Lowest level of an undecomino with free and repulsive walls

· · A B
C D E F
G H I ·
J K · ·

In the union of these 11 unit squares, a particle has the energy ∫|∇ψ|² + ∮αψ², so that ∂ψ/∂n + αψ = 0 on the boundary. Here α = 5 along the left of A; and α = 0 (free, or Neumann) on every other wall. Bound the lowest eigenvalue λ, in the continuum. How does λ respond to a change of one wall?

Bounds are rounded outwards (lower ones down, upper ones up). Gaps come from the printed bounds.

A constant ψ gives λ ≤ (5×1)/11 = 5/11. Along a straight run of squares, the energy per unit probability is at least the lowest level of an interval with the same length and end coefficients.

direction | runs | length | α at the ends | level ≥
along x | AB | 2 | 0, 5 | 0.5104
along x | CDEF | 4 | 0, 0 | 0
along x | GHI | 3 | 0, 0 | 0
along x | JK | 2 | 0, 0 | 0
along y | AEI, CGJ, DHK | 3 | 0, 0 | 0
along y | BF | 2 | 0, 0 | 0

No square's two runs are cheaper than C's, so slicing gives only λ ≥ 0.

From above, try a piecewise bilinear ψ with these corner values:

 ·  ·  0  8  9
17 15  6  9 10
17 16 14 12 10
18 18 16 15  ·
19 19 18  ·  ·

Summed over A to K, ∫|∇ψ|² = (280 + 12 + 16 + 352 + 208 + 24 + 16 + 48 + 52 + 6 + 28)/6 = 521/3 and ∫ψ² = (1324 + 2922 + 9514 + 6016 + 3880 + 3792 + 10720 + 9240 + 7336 + 12324 + 11356)/36 = 19606/9. The integral of ψ² is 12 where α = 5. So λ ≤ 2103/19606 ≤ 0.1073.

Hersch's method gives each shared edge its own number p, and adds p∫ψ² over that edge to the energy on one side and −p∫ψ² on the other, which changes nothing in total. Each square then separates into intervals with these Robin coefficients at their ends (α at walls), and λ is at least the lowest square's level. The table gives each interval's two coefficients and its ground state, with rounded constants and coordinates measured within the square, and adds up the exact levels, each rounded down.

square | x ends: ground state | y ends: ground state | level ≥
A | (5, −0.25): sin(1.13x + 0.22) | (−0.88, 0): cosh(1.10(1−y)) | 1.2786 − 1.2090 = 0.0696
B | (0.25, 0): cos(0.480(1−x)) | (−0.16, 0): cosh(0.411(1−y)) | 0.2304 − 0.1690 = 0.0614
C | (0, 0.11): cos(0.326x) | (−0.04, 0): cosh(0.201(1−y)) | 0.1060 − 0.0406 = 0.0654
D | (−0.11, 0.34): cos(0.423x + 0.25) | (−0.11, 0): cosh(0.338(1−y)) | 0.1787 − 0.1142 = 0.0645
E | (−0.34, 0.08): cosh(0.560(1−x) + 0.14) | (−0.22, 0.88): cos(0.617y + 0.34) | −0.3139 + 0.3804 = 0.0665
F | (−0.08, 0): cosh(0.287(1−x)) | (0, 0.16): cos(0.390y) | −0.0822 + 0.1518 = 0.0696
G | (0, 0.06): cos(0.243x) | (−0.03, 0.04): cos(0.0937y + 0.31) | 0.0588 + 0.0087 = 0.0675
H | (−0.06, 0.13): cos(0.247x + 0.24) | (−0.1, 0.11): sinh(0.0316(1−y) + 0.30) | 0.0607 − 0.0010 = 0.0597
I | (−0.13, 0): cosh(0.369(1−x)) | (0, 0.22): cos(0.453y) | −0.1359 + 0.2047 = 0.0688
J | (0, 0.03): cos(0.172x) | (0, 0.03): cos(0.172y) | 0.0297 + 0.0297 = 0.0594
K | (−0.03, 0): cosh(0.174(1−x)) | (0, 0.1): cos(0.311y) | −0.0304 + 0.0967 = 0.0663

Hence λ ≥ 0.0594, set by J. Subdividing tightens this. Each row below uses the optimal p on its grid for the lower bound, and Rayleigh–Ritz with piecewise biquadratic functions for the upper one. Graded parts grow as 1:3:5:… from both ends.

parts per side | numbers p | functions | lower | upper | gap/upper | time
1 | 14 | 61 | 0.0648 | 0.0882 | 27% | 9 ms
2 equal | 72 | 209 | 0.0735 | 0.0846 | 13% | 20 ms
4 graded | 320 | 769 | 0.0793 | 0.0825 | 3.9% | 40 ms
8 graded | 1344 | 2945 | 0.08127 | 0.08212 | 1.0% | 0.1 s
16 graded | 5504 | 11521 | 0.08183 | 0.08206 | 0.28% | 0.7 s

With a single wall changed, the same two methods give these enclosures of λ, for six of the ten walls.

wall | α | lower | upper
right of I | 0 → ∞ | 0.1874 | 0.1893
top of AB | 0 → ∞ | 0.1096 | 0.1101
bottom of F | 0 → ∞ | 0.1403 | 0.1436
left of CGJ | 0 → ∞ | 0.3524 | 0.3529
right of BF | 0 → ∞ | 0.1213 | 0.1218
right of K | 0 → ∞ | 0.2712 | 0.2780